Bose–Bose mixture on the zigzag chain at filling 1/4 + 1/4

Each site of the infinite zigzag chain (short bonds join i to i + 1, and long bonds i to i + 2) holds any number of bosons a and b, with n = n_a + n_b. A site has 2 short bonds and 2 long bonds.
H = −Σ_short K_ij − ½ Σ_long K_ij + Σ u_i, with K_ij = a_i†a_j + b_i†b_j + h.c. and u = n_a(n_a − 1) + 2n_b(n_b − 1) + 4n_a n_b.
Bound e, the lowest energy per site at mean density ⟨n_a⟩ = 1/4 and ⟨n_b⟩ = 1/4.

Bounds and percentage ranges are rounded outwards (lower ends down, upper ends up). Gaps and other percentages come from the printed numbers.

Anderson's bound writes H as a sum of overlapping cluster Hamiltonians h, each at least its lowest level. A chemical potential handles the density: replacing u by v = u + 2.1n shifts e by 1.05. Each h conserves N = Σ n, so small N can be diagonalized (levels at or near the minimum are rounded down, to certified floors). For the tail of large N, h is bounded by a sum of one-site floors, since ±K_ij ≤ n_i + n_j, and minimizing over the composition gives u ≥ n² − n_a − 2n_b. Of the coefficients of n_a and n_b, the lower is used for n.
A short bond has h = −K₁₂ + (1/3)(v₁ + v₂). On |a, b⟩, |ab, 0⟩ (symmetrized) it is [1.4, −2; −2, 41/15]. For N = 0…5 the lowest levels, with their (N_a, N_b), are 0, −0.3001 (1, 0), −0.294 (2, 0), 0.03 (3, 0), 0.676 (4, 0), 1.647 (5, 0). For whole n the floor is (1/3)n² − (29/30)n ≥ 0.7n − 2 on each end, so h ≥ 0.7N − 4, which is at least 0.2 from N = 6 on.
A long bond has 1/2 times the h of a short bond.
So e ≥ −1.05 − 0.3001 − 0.1501 ≥ −1.501.

Trial states bound e from above. The best Gutzwiller product of one-site states that was found without phase separation has probabilities P(0), P(1), … ≈ 0.557, 0.389, 0.052, 0.002, <0.001, … with |⟨a⟩| = 0.49 and |⟨b⟩| = 0.48. From its unrounded amplitudes, on-site energy 0.197 and hopping −1.407 give e ≤ −1.210. Products of clusters of 2 sites, holding 1/2 of the short bonds, give −1.218. Matrix-product states of bond dimension 2, 4 and 8 give −1.254, −1.260 and −1.287. Separating the species, each at density 1/2, in a matrix-product state, gives 1/2 × (−1.336) + 1/2 × (−1.234), or e ≤ −1.285.

In the table, a cluster's bonds first have equal weights within a class, each with its share of its ends. Then each u, n_a, n_b and bond gets its own weight. The chemical potential is optimized for every entry. Sectors up to the listed N are certified one by one, on symmetric states, which hold the lowest level by Perron–Frobenius. Gaps from the reweighted bounds to −1.287 are relative to T = 1.43, the size of the hopping energy in the matrix-product state.
clusters | sites | N ≤ | states in the largest sector | e ≥ (equal) | e ≥ (reweighted) | gap | seconds
bonds | 2, 2 | 18 | 50 | −1.501 | −1.501 | 15% | 1
pairs of adjacent bonds of one class | 3, 3 | 10 | 225 | −1.392 | −1.390 | 7.2% | 2
triangles | 3 | 10 | 225 | −1.387 | −1.387 | 7.0% | 0.6
two triangles on one bond | 4 | 12 | 3536 | −1.361 | −1.360 | 5.1% | 4

Once averaged over the lattice's symmetries, a state has the same ⟨n⟩, ⟨u⟩ and ⟨K⟩ throughout each class, and reweighting exploits that. The optimum of the equally weighted two triangles on one bond has these uncertified averages:
part | averages | its best share of the class's u or K
α: 2 sites of degree 2 | ⟨n⟩ = 0.50, ⟨u⟩ = 0.095 | 0.27
β: 2 sites of degree 3 | ⟨n⟩ = 0.50, ⟨u⟩ = 0.107 | 0.73
2 short bonds α–β | ⟨K⟩ = 0.98 | 0.50
2 long bonds α–β | ⟨K⟩ = 0.97 | 1.00
1 short bond β–β | ⟨K⟩ = 0.97 | 0.50
After reweighting, ⟨u⟩ = 0.104 on sites, ⟨K⟩ = 0.98 on short bonds and ⟨K⟩ = 0.98 on long bonds. Leaving the weights of n, of u or of the bonds unoptimized gives −1.360, −1.361 or −1.361. With all weights free, also making equivalent sites agree on every P(n) up to n = 4 adds nothing visible. At the reweighted optimum (−1.360) the 4-site cluster has N = 2, and P(n) ≈ 0.537, 0.426, 0.037, <0.001, … on a site of degree 3, against 0.553, 0.397, 0.048, 0.002, <0.001, … in the matrix-product state. Thus −1.360 ≤ e ≤ −1.287, and the Gutzwiller bound is too high by 5.3% to 11% of T.

With the hopping scaled by s, using reweighted triangles:
s | e ≥ | Gutzwiller e ≤
1/4 | −0.305 | −0.232
1/2 | −0.656 | −0.531
3/4 | −1.019 | −0.863
5/4 | −1.757 | −1.565
3/2 | −2.129 | −1.925
2 | −2.875 | −2.654
As e is concave in s, the true hopping energy at s = 1 is at least (−2.875 + 1.287)/1 = −1.588 and at most (−1.287 + 0.305)/0.75 < −1.309.